Ground state of 28 particles with the Coulomb repulsion 1/r on a ring torus

28 identical classical particles lie on the torus (ρ − 3)² + z² = 1 (ρ is the distance from the z axis). Each of the 378 pairs adds v = 1/r, with r the straight-line distance. Enclose the lowest energy E₀ over all configurations.

Bounds are rounded outwards (lower ones down, upper ones up). Gaps come from the printed bounds.

The tangent in r² at r = 5.76 gives v ≥ 0.26041 − 0.0026164r² (rounded outwards). All points lie in a ball of squared radius 16, so Σ_pairs r² ≤ 12544, and E₀ ≥ 65.6. A regular 28-gon at ρ = 4 has the distances 0.896, 1.78, 2.642, 3.471, 4.256, 4.988, 5.657, 6.255, 6.774, 7.208, 7.551, 7.799, 7.95, 8. Unrounded, they give v = 1.116, 0.5617, 0.3785, 0.2881, 0.2349, 0.2005, 0.1768, 0.1599, 0.1476, 0.1387, 0.1324, 0.1282, 0.1258, 0.1250, so E₀ ≤ 107.9.

The best of 600 numerical descents (point group C2), with its particles grouped by place on the meridian, and with distances and energies from the unrounded positions:
particles | ρ | z | azimuths φ (°) | nearest r | Σv within
28 | 3.38 to 4 | −0.92 to 0.92 | 0 0 19 36 41 58 72 83 97 110 124 135 148 166 171 187 206 207 226 244 245 264 282 284 302 321 322 341 | 1.53 to 1.67 | 97.243
The total, verified and rounded up, gives E₀ ≤ 97.243.

Let K(x, x′) = Σ_m K_m(s, s′) cos m(φ − φ′), s being the place on the meridian. If each K_m is a positive semidefinite form in a few functions of s, then Σ_ij K, with i = j included, is a sum of squares. Subtracting it and sharing the one-body terms among the pairs gives E₀ ≥ 378 min [v − 2K(x, x′) + W(x) + W(x′)] with W = −K(x, x)/27. With functions adapted to the trial configuration above, a semidefinite program picks K at sampled positions, and the minimum is then bounded rigorously on small cells that cover all positions. Its dual, the relaxed optimum, is a pair distribution that no configuration need have. The table gives its (uncertified) particle count and mean z. Gaps are relative to 28a|v′(a)| = 17.3, with a = 1.62 the median nearest distance.
functions for m = 0, 1, … | relaxed optimum | lower bound | gap | seconds
4 2 2 1 1 | 28 at ≈0 | 87.90 | 54% | 5.8
5 3 3 3 2 1 1 | 28 at ≈0 | 94.03 | 19% | 6.5
6 5 5 5 4 3 3 2 1 1 | 28 at ≈0 | 96.609 | 3.7% | 7.6
8 7 7 7 7 7 5 5 4 3 3 2 1 1 | 28 at ≈0 | 97.180 | 0.36% | 17
10 9 9 9 9 9 9 7 7 6 5 4 4 3 3 2 1 1 | 28 at ≈0 | 97.190 | 0.31% | 30

Of the best kernel's gap of 0.053 (with shares from unrounded values), 17% is the trial's Σ_ij K, led by m = 3 (3%). Passing from sampled positions to whole cells loses 43%, and the rest is pairs above the minimum.

In all, 97.190 ≤ E₀ ≤ 97.243, a gap of 0.31% against the tangent's 183%.